Ising model on the quartz net, with J₁, J₂, J₃ and J₄

The infinite quartz net has sites (1,0,0), (0,1,1), (1,1,2), repeated with periods (2,0,0), (0,2,0) and (0,0,3), with metric R² = 2x² + 2xy + 2y² + z². Each site has a spin σ = ±1, and H = Σ J σᵢσⱼ, counting each pair once, with couplings labelled by symmetry class.

class | R² | example | pairs per site
1 | 3 | (1,0,0) to (0,1,1) | 2
2 | 6 | (1,0,0) to (1,1,2) | 2
3 | 7 | (−1,0,0) to (0,1,1) | 2
4 | 8 | (1,0,0) to (1,2,0), ends share 1 class-1 neighbour | 2

Bound the ground-state energy per site, E₀, for (J₁, J₂, J₃, J₄) = (3, −1, −1, 3), (10, 4, 2, 5), (−5, 3, 1, 2) and (2, 1, −1, 1).

With spatial averages C = ⟨σᵢσⱼ⟩, the energy per site is E = 2J₁C₁ + 2J₂C₂ + 2J₃C₃ + 2J₄C₄. An inequality that holds in every state of a small cluster can be averaged over all the cluster's symmetry images. That makes it a linear constraint on these moments in any configuration, periodic or not. Below, a, b, c, … are the values on a cluster's sites, in order, and brackets give the classes of their pairs. Each step adds a constraint that the last optimum violates, and minimizes E again. The steps were picked from a wider search, with the final certificate known.

For (3, −1, −1, 3), E = 6C₁ − 2C₂ − 2C₃ + 6C₄. Term by term, E ≥ −16 at the moments (C₁, C₂, C₃, C₄) = (−1, 1, 1, −1).
On the triangle a (1,0,0), b (−1,2,0), c (0,1,1) [ac, bc in class 1; ab in 4], ⟨(a+b+c)²⟩ = 3 + 4C₁ + 2C₄ ≥ 1, as the sum is odd, so L₁ = 1 + 2C₁ + C₄ ≥ 0. It was −2 at the last optimum; now linear programming gives E ≥ −10 at (0, 1, 1, −1).
On the triangle a (1,0,0), b (1,2,0), c (0,1,1) [ac in 1; bc in 3; ab in 4], (a+b−c)² ≥ 1 gives L₂ = 1 − C₁ − C₃ + C₄ ≥ 0. It was −1; now E ≥ −8 at (−1/3, 1, 1, −1/3).
On (1,0,0), (1,2,0), (1,1,2) [ac, bc in 2; ab in 4], (a+b−c)² ≥ 1 gives L₃ = 1 − 2C₂ + C₄ ≥ 0. It was −4/3; now E ≥ −20/3 at (−1/3, 1/3, 1, −1/3).
On (1,0,0), (0,1,1), (1,−1,2) [ab in 1; ac in 2; bc in 3], (a+b−c)² ≥ 1 gives L₄ = 1 + C₁ − C₂ − C₃ ≥ 0. It was −2/3; now E ≥ −32/5 at (−1/5, 1/5, 3/5, −3/5).
On a (1,0,0), b (1,2,0), c (0,1,1), d (2,1,1), e (1,1,2) [ac, bd, ce, de in 1; ae, be in 2; ad, bc in 3; ab, cd in 4], ⟨(c+d+e−a−b)²⟩ = 5 − 4C₂ − 4C₃ + 4C₄ ≥ 1, so L₅ = 1 − C₂ − C₃ + C₄ ≥ 0. It was −2/5; now E ≥ −6 at (0, 0, 0, −1).
The certificate is E + 6 = (7/2)L₁ + L₂ + (1/2)L₃ + L₅, in which no term is negative. From above, a search of periodic cells suggests σ = −1 only at (1,0,0), (3,0,0), (0,1,1), (0,3,1), (1,1,2), (3,3,2), with periods (0,0,3), (4,0,0), (0,4,0) (12-site cell). Per cell 12 of 24, 12 of 24, 12 of 24 and 24 of 24 pairs are antiparallel, which matches the optimum, so E₀ = −6.
Relative to the ordering energy (a uniformly random configuration’s energy minus this one’s), 6, the gap went 167%, 67%, 33%, 11%, 6.7%, 0, and dropping one constraint reopens it to 100% (L₁) or 6.7% (L₅). Dropping just L₂ or L₃ costs nothing. The simpler choice of σ = −1 only where x − y ≡ 0 mod 3 (9-site cell) has moments (−1/3, −1/3, 1, −1/3), so the certificate's nonzero term is L₃ = 4/3, and it lies (1/2)·(4/3) = 2/3 above the lower bound.

For (10, 4, 2, 5), E = 20C₁ + 8C₂ + 4C₃ + 10C₄. With L₁ to L₅, E ≥ −22 at (−1, −1, −1, 1).
On the sites of L₄, (a+b+c)² ≥ 1 gives L₆ = 1 + C₁ + C₂ + C₃ ≥ 0. It was −2; now E ≥ −18 at (0, −1, 0, −1).
On the sites of L₃, (a+b+c)² ≥ 1 gives L₇ = 1 + 2C₂ + C₄ ≥ 0. It was −2; now E ≥ −14 at (−1, −1, 1, 1).
On (1,0,0), (0,1,1), (1,1,2) [ab, bc in 1; ac in 2], (a+b+c)² ≥ 1 gives L₈ = 1 + 2C₁ + C₂ ≥ 0. It was −2, but (−1/3, −1/3, −1/3, −1/3) still reaches −14.
On the sites of L₅, ⟨(a+b+c+d+e)²⟩ = 5 + 8C₁ + 4C₂ + 4C₃ + 4C₄ ≥ 1, so L₉ = 1 + 2C₁ + C₂ + C₃ + C₄ ≥ 0. It was −2/3; now E ≥ −34/3 at (−1/3, −1/3, 1/3, −1/3).
The certificate is E + 34/3 = (14/3)L₁ + (4/3)L₇ + (4/3)L₈ + 4L₉. Take σ = −1 only where 2x + y ≡ 0, 1 mod 4 (6-site cell). Per cell 8 of 12, 8 of 12, 4 of 12 and 8 of 12 pairs are antiparallel, which matches the optimum, so E₀ = −34/3.
Relative to the ordering energy, 34/3, the gap went 94%, 59%, 24%, 24%, 0, and dropping one constraint reopens it to 16% (L₁), 9.4% (L₇), 24% (L₈) or 24% (L₉). For general couplings the multipliers are (J₁ − 2J₂ − 4J₃ + 4J₄)/3 on L₁, (2J₂ + 2J₄ − J₁ − 2J₃)/3 on L₇, (2J₁ + 2J₂ − 2J₃ − 4J₄)/3 on L₈ and 2J₃ on L₉. Varying J₄ alone, the proof holds for 3 ≤ J₄ ≤ 6. Below 3 the structure is beaten by σ = −1 only where z ≡ 0 mod 2 (6-site cell), with moments (−1, 1, −1, 1). Above 6 it is beaten by σ = −1 only at (1,0,0), (3,0,0), (0,1,1), (0,3,1), (1,1,2), (3,3,2), with periods (0,0,3), (4,0,0), (0,4,0) (12-site cell), with moments (0, 0, 0, −1).

For (−5, 3, 1, 2), E = −10C₁ + 6C₂ + 2C₃ + 4C₄. With L₁ to L₉, E ≥ −16 at (1, 0, −1, −1).
On the sites of L₈, (a−b+c)² ≥ 1 gives L₁₀ = 1 − 2C₁ + C₂ ≥ 0. It was −1; now E ≥ −11 at (1/2, 0, −1, −1).
On the sites of L₁, (a+b−c)² ≥ 1 gives L₁₁ = 1 − 2C₁ + C₄ ≥ 0. It was −1; now E ≥ −26/3 at (1/3, −1/3, −1, −1/3).
The certificate is E + 26/3 = (5/3)L₇ + (8/3)L₁₀ + (7/3)L₁₁ + 2(1 + C₃). Take σ = −1 only where 2x − 2y + 3z ≡ 0, 1, 2 mod 6 (18-site cell). Per cell 12 of 36, 24 of 36, 36 of 36 and 24 of 36 pairs are antiparallel, which matches the optimum, so E₀ = −26/3.
Relative to the ordering energy, 26/3, the gap went 85%, 27%, 0, and dropping one constraint reopens it to 62% (L₁₀) or 27% (L₁₁). Dropping just L₇ costs nothing. As C₁ = 1/3 + (1/6)L₇ − (1/3)L₁₀ − (1/6)L₁₁, any configuration within ε of E₀ has 1/3 − (1/8)ε ≤ C₁ ≤ 1/3 + (1/10)ε.

For (2, 1, −1, 1), E = 4C₁ + 2C₂ − 2C₃ + 2C₄. With L₁ to L₁₁, E ≥ −14/3 at (−1/3, −1/3, 1, −1/3).
The certificate is E + 14/3 = (4/3)L₁ + (2/3)L₇ + (2/3)L₈ + 2(1 − C₃). Take σ = −1 only where x − y ≡ 0 mod 3 (9-site cell). Per cell 12 of 18, 12 of 18, 0 of 18 and 12 of 18 pairs are antiparallel, which matches the optimum, so E₀ = −14/3.
Relative to the ordering energy, 14/3, dropping one constraint reopens the gap to 29% (L₈). Dropping just L₁ or L₇ costs nothing. For general couplings the multipliers are (J₁ − 2J₂ + 4J₄)/3 on L₁, (2J₂ + 2J₄ − J₁)/3 on L₇, (2J₁ + 2J₂ − 4J₄)/3 on L₈ and −2J₃ on (1 − C₃). Varying J₂ alone, the proof holds for 0 ≤ J₂ ≤ 3.

The searches whose results were kept took 0.9 s.